Ground state of a quantum tree with nine Dirichlet ends

The wires are AB, AC, AD, CF, DE, EG, EH, FI, GJ, HK, CO, DO, FO, GO, HO, JO, JO, KO, KO of length 1. On each, the Hamiltonian is −d²/dx². At an end marked O, ψ = 0. At the vertices A to K, ψ is continuous and its outgoing slopes add up to zero. Bound the lowest level λ₁.

Bounds are rounded outwards (lower ones down, upper ones up), and the tabulated energies are rounded up. Gaps come from the printed bounds.

The total length is 19, and cutting AB or FI would isolate a part from O, so rearrangement onto an interval with one free end gives λ₁ ≥ π²/1444 ≥ 0.00683.

The torsion function w solves −w″ = 1. Its vertex values, named after the vertices, obey Σ(own − neighbour's)/ℓ = Σℓ/2, summed over a vertex's wires, of lengths ℓ:

6A − 2B − 2C − 2D = 3
−2A + 2B = 1
−2A + 6C − 2F = 3
−2A + 6D − 2E = 3
−2D + 6E − 2G − 2H = 3
−2C + 6F − 2I = 3
−2E + 6G − 2J = 3
−2E + 6H − 2K = 3
−2F + 2I = 1
−2G + 6J = 3
−2H + 6K = 3

So (A, B, C, D, E, F, G, H, I, J, K) = (1890, 2168, 1312, 1356, 1344, 1212, 921, 921, 1490, 585, 585)/556.

wire | ℓ | w, with x from the first end | maximum | ∫w | ∫w²
AB | 1 | 945/278 + x − x²/2 | 3.899 at B | 3.733 | 13.95
AC | 1 | 945/278 − 75x/139 − x²/2 | 3.399 at A | 2.963 | 8.87
AD | 1 | 945/278 − 64x/139 − x²/2 | 3.399 at A | 3.002 | 9.09
CF | 1 | 328/139 + 89x/278 − x²/2 | 2.411 at x = 89/278 | 2.353 | 5.54
DE | 1 | 339/139 + 133x/278 − x²/2 | 2.553 at x = 133/278 | 2.511 | 6.31
EG | 1 | 336/139 − 145x/556 − x²/2 | 2.417 at E | 2.120 | 4.54
EH | 1 | 336/139 − 145x/556 − x²/2 | 2.417 at E | 2.120 | 4.54
FI | 1 | 303/139 + x − x²/2 | 2.680 at I | 2.513 | 6.34
GJ | 1 | 921/556 − 29x/278 − x²/2 | 1.656 at G | 1.438 | 2.10
HK | 1 | 921/556 − 29x/278 − x²/2 | 1.656 at H | 1.438 | 2.10
CO | 1 | 328/139 − 517x/278 − x²/2 | 2.360 at C | 1.263 | 2.06
DO | 1 | 339/139 − 539x/278 − x²/2 | 2.439 at D | 1.303 | 2.19
FO | 1 | 303/139 − 467x/278 − x²/2 | 2.180 at F | 1.173 | 1.77
GO | 1 | 921/556 − 643x/556 − x²/2 | 1.656 at G | 0.912 | 1.06
HO | 1 | 921/556 − 643x/556 − x²/2 | 1.656 at H | 0.912 | 1.06
JO | 1 | 585/556 − 307x/556 − x²/2 | 1.052 at J | 0.609 | 0.47
JO | 1 | 585/556 − 307x/556 − x²/2 | 1.052 at J | 0.609 | 0.47
KO | 1 | 585/556 − 307x/556 − x²/2 | 1.052 at K | 0.609 | 0.47
KO | 1 | 585/556 − 307x/556 − x²/2 | 1.052 at K | 0.609 | 0.47

For a positive function, the least value of −w″/w is a lower bound (Barta), so λ₁ ≥ 1/max w ≥ 0.2564. As a trial state, w gives λ₁ ≤ ∫w/∫w² ≈ 32.19/73.40, at most 0.4386.

Grounding one more vertex (ψ = 0 there) gives a lowest level of at most λ₂. The new torsion function peaks at 2 for A, 2.327 for B, 90/37 for C, 19/8 for D, 62/19 for E, 3.330 for F, 3.701 for G, 3.701 for H, 3.628 for I, 3.850 for J and 3.850 for K. With A grounded it has B = 1/2, C = 1, D = 51/46, E = 42/23, F = 3/2, G = 33/23, H = 33/23, I = 2, J = 45/46, K = 45/46 and peaks at I, so Barta gives λ₂ ≥ 0.500.

With more digits, the energy of w is 32.191/73.404 ≈ 0.43855, and its variance is 19/73.404 − 0.43855² ≈ 0.06652. Temple's bound is 0.43855 − 0.06652/(0.5 − 0.43855), which leaves nothing. Each further step solves −v″ = w and replaces w by v. The table gives its energy and variance, and Temple's bound both with λ₂ ≥ 0.5 and with λ₂ ≥ 0.733, which an exact count of levels proves.

step | upper | variance | lower, with 0.5 | with 0.733 | smaller gap/upper | time so far
1 | 0.4386 | 0.06652 | no bound | 0.2126 | 52% | <1 ms
2 | 0.39893 | 0.00429 | 0.3564 | 0.3860 | 3.2% | 3 ms
3 | 0.39233 | 0.000796 | 0.3849 | 0.3899 | 0.62% | 5 ms
4 | 0.390982 | 0.000165 | 0.38946 | 0.39049 | 0.13% | 7 ms

With the bound on λ₂ at 1.87 times the last energy, this converges slowly. On a wire of length ℓ, a solution of energy k² is fixed by its end values, which allows an exact count. The number of levels below k² is Σ⌊kℓ/π⌋ plus the number of negative Gaussian pivots of the vertex matrix with diagonal Σ cot kℓ and off-diagonals −1/sin kℓ.

Here every kℓ is below π, so only the pivots count.

k | pivots, A to K | count
0.6249 | 4.16, 0.684, 2.73, 1.99, 2.69, 2.48, 2.98, 2.51, 0.082, 1.76, 0.107 | 0
0.625 | 4.16, 0.684, 2.73, 1.99, 2.69, 2.47, 2.98, 2.51, 0.080, 1.72, −0.022 | 1

The count alone gives 0.39050 ≤ λ₁ ≤ 0.39063.